Kerr modes with pair hopping on an infinite diamond chain

The a are boson annihilation operators, with no limit on the numbers n = a†a. H is the sum of h over all shifts of the site numbers by multiples of 3. Enclose the ground-state energy per cell, e₀, for
  (a) h = 6a₁†a₁ − 2a₂†a₂ − 2a₃†a₃ + 7a₁†²a₁² + 5a₂†²a₂² + 5a₃†²a₃² − (6a₁² + 12a₂² + 12a₃² + a₂†²a₁² + a₃†²a₁² + a₃†²a₂² + a₄†²a₂² + a₄†²a₃² + h.c.)
  (b) h = −8a₁†a₁ + 7a₁†²a₁² + 5a₂†²a₂² + 5a₃†²a₃² − (4a₁² + 4a₂² + 4a₃² + a₂†²a₁² + a₃†²a₁² + a₃†²a₂² + a₄†²a₂² + a₄†²a₃² + h.c.)
  (c) h = −2a₁†a₁ − 8a₂†a₂ + 2a₃†a₃ + 9a₁†²a₁² + 9a₂†²a₂² + 9a₃†²a₃² − (2a₁² + 8a₂² + 8a₃² + a₂†²a₁² + a₃†²a₁² + a₃†²a₂² + 2a₄†²a₂² + a₄†²a₃² + h.c.)
  (d) h = −4a₁†a₁ − 8a₂†a₂ − 8a₃†a₃ + 7a₁†²a₁² + 5a₂†²a₂² + 6a₃†²a₃² − (3a₁² + 4a₂² + a₂†²a₁² + a₃†²a₁² + a₃†²a₂² + a₄†²a₂² + a₄†²a₃² + h.c.)

Bounds are rounded outwards (lower ones down, upper ones up). Percentages come from the rounded numbers as printed.

(a) With |A|² = A†A, put each term that changes the n's into a square:
  (1/12)|4a₁² − 3a₂²|² = (4/3)a₁†²a₁² + (3/4)a₂†²a₂² − (a₂†²a₁² + h.c.)
  (1/6)|3a₁² − 2a₃²|² = (3/2)a₁†²a₁² + (2/3)a₃†²a₃² − (a₃†²a₁² + h.c.)
  |a₂² − a₃²|² = a₂†²a₂² + a₃†²a₃² − (a₃†²a₂² + h.c.)
  (1/12)|3a₂² − 4a₄²|² = (3/4)a₂†²a₂² + (4/3)a₄†²a₄² − (a₄†²a₂² + h.c.)
  (1/12)|3a₃² − 4a₄²|² = (3/4)a₃†²a₃² + (4/3)a₄†²a₄² − (a₄†²a₃² + h.c.)
  (3/2)|−4 + a₁²|² = 24 + (3/2)a₁†²a₁² − (6a₁² + h.c.)
  (6/11)|−11 + 2a₂²|² = 66 + (24/11)a₂†²a₂² − (12a₂² + h.c.)
  (12/5)|−5 + a₃²|² = 60 + (12/5)a₃†²a₃² − (12a₃² + h.c.)
Since a†²a² = n(n − 1), what is left, up to shifts, is −150 and a function of each whole number n:
  6n₁ ≥ 0, at n₁ = 0
  (7/22)n₂(n₂ − 1) − 2n₂ ≥ −46/11, at n₂ = 4
  (11/60)n₃(n₃ − 1) − 2n₃ ≥ −13/2, at n₃ = 6
The squares are nonnegative, so adding all this gives e₀ ≥ −3535/22 ≥ −160.6819.

For an upper bound, take coherent states with α = (1.8, 2.2, 2.2) in every cell, which replace each a and a† by its α. Then ⟨h⟩ = 6·3.24 − 2·4.84 − 2·4.84 + 7·10.4976 + 5·23.4256 + 5·23.4256 − 12·3.24 − 24·4.84 − 24·4.84 − 2·15.6816 − 2·15.6816 − 2·23.4256 − 2·15.6816 − 2·15.6816 = −135.6848.

Hence −160.6819 ≤ e₀ ≤ −135.6848, a gap of 18% of the trial energy's depth below the vacuum (at 0).

(b) Take
  |a₁² − a₂²|² = a₁†²a₁² + a₂†²a₂² − (a₂†²a₁² + h.c.)
  |a₁² − a₃²|² = a₁†²a₁² + a₃†²a₃² − (a₃†²a₁² + h.c.)
  |a₂² − a₃²|² = a₂†²a₂² + a₃†²a₃² − (a₃†²a₂² + h.c.)
  |a₂² − a₄²|² = a₂†²a₂² + a₄†²a₄² − (a₄†²a₂² + h.c.)
  |a₃² − a₄²|² = a₃†²a₃² + a₄†²a₄² − (a₄†²a₃² + h.c.)
  (2/5)|−5 + 2a₁²|² = 10 + (8/5)a₁†²a₁² − (4a₁² + h.c.)
  2|−2 + a₂²|² = 8 + 2a₂†²a₂² − (4a₂² + h.c.)
  2|−2 + a₃²|² = 8 + 2a₃†²a₃² − (4a₃² + h.c.)
What is left, up to shifts, is −26 and
  (7/5)n₁(n₁ − 1) − 8n₁ ≥ −78/5, at n₁ = 3
  nothing on site 2
  nothing on site 3
So e₀ ≥ −208/5 = −41.6.

For an upper bound, take coherent states with α = (1.5, 1.5, 1.5) in every cell. Then ⟨h⟩ = −8·2.25 + 7·5.0625 + 5·5.0625 + 5·5.0625 − 8·2.25 − 8·2.25 − 8·2.25 − 2·5.0625 − 2·5.0625 − 2·5.0625 − 2·5.0625 − 2·5.0625 = −36.5625.

Hence −41.6 ≤ e₀ ≤ −36.5625, a gap of 14% of the trial energy's depth below the vacuum (at 0).

(c) Take
  (1/6)|3a₁² − 2a₂²|² = (3/2)a₁†²a₁² + (2/3)a₂†²a₂² − (a₂†²a₁² + h.c.)
  (1/6)|3a₁² − 2a₃²|² = (3/2)a₁†²a₁² + (2/3)a₃†²a₃² − (a₃†²a₁² + h.c.)
  (1/12)|3a₂² − 4a₃²|² = (3/4)a₂†²a₂² + (4/3)a₃†²a₃² − (a₃†²a₂² + h.c.)
  (1/10)|4a₂² − 5a₄²|² = (8/5)a₂†²a₂² + (5/2)a₄†²a₄² − (2a₄†²a₂² + h.c.)
  |a₃² − a₄²|² = a₃†²a₃² + a₄†²a₄² − (a₄†²a₃² + h.c.)
  (1/6)|−4 + 3a₁²|² = 8/3 + (3/2)a₁†²a₁² − (2a₁² + h.c.)
  4|−2 + a₂²|² = 16 + 4a₂†²a₂² − (8a₂² + h.c.)
  (2/3)|−4 + 3a₃²|² = 32/3 + 6a₃†²a₃² − (8a₃² + h.c.)
What is left, up to shifts, is −88/3 and
  n₁(n₁ − 1) − 2n₁ ≥ −2, at n₁ = 1
  (119/60)n₂(n₂ − 1) − 8n₂ ≥ −121/10, at n₂ = 3
  2n₃ ≥ 0, at n₃ = 0
So e₀ ≥ −1303/30 ≥ −43.4334.

For an upper bound, take coherent states with α = (1.2, 1.4, 1.2) in every cell. Then ⟨h⟩ = −2·1.44 − 8·1.96 + 2·1.44 + 9·2.0736 + 9·3.8416 + 9·2.0736 − 4·1.44 − 16·1.96 − 16·1.44 − 2·2.8224 − 2·2.0736 − 2·2.8224 − 4·2.8224 − 2·2.0736 = −34.8144.

Hence −43.4334 ≤ e₀ ≤ −34.8144, a gap of 25% of the trial energy's depth below the vacuum (at 0).

(d) Take
  (1/6)|3a₁² − 2a₂²|² = (3/2)a₁†²a₁² + (2/3)a₂†²a₂² − (a₂†²a₁² + h.c.)
  |a₁² − a₃²|² = a₁†²a₁² + a₃†²a₃² − (a₃†²a₁² + h.c.)
  (1/15)|3a₂² − 5a₃²|² = (3/5)a₂†²a₂² + (5/3)a₃†²a₃² − (a₃†²a₂² + h.c.)
  (1/20)|4a₂² − 5a₄²|² = (4/5)a₂†²a₂² + (5/4)a₄†²a₄² − (a₄†²a₂² + h.c.)
  (1/12)|4a₃² − 3a₄²|² = (4/3)a₃†²a₃² + (3/4)a₄†²a₄² − (a₄†²a₃² + h.c.)
  (3/2)|−2 + a₁²|² = 6 + (3/2)a₁†²a₁² − (3a₁² + h.c.)
  (2/5)|−5 + 2a₂²|² = 10 + (8/5)a₂†²a₂² − (4a₂² + h.c.)
What is left, up to shifts, is −16 and
  n₁(n₁ − 1) − 4n₁ ≥ −6, at n₁ = 2
  (4/3)n₂(n₂ − 1) − 8n₂ ≥ −16, at n₂ = 3
  2n₃(n₃ − 1) − 8n₃ ≥ −12, at n₃ = 2
So e₀ ≥ −50.

For an upper bound, take coherent states with α = (1.4, 1.6, 1.4) in every cell. Then ⟨h⟩ = −4·1.96 − 8·2.56 − 8·1.96 + 7·3.8416 + 5·6.5536 + 6·3.8416 − 6·1.96 − 8·2.56 − 2·5.0176 − 2·3.8416 − 2·5.0176 − 2·5.0176 − 2·3.8416 = −39.0032.

Hence −50 ≤ e₀ ≤ −39.0032, a gap of 28% of the trial energy's depth below the vacuum (at 0).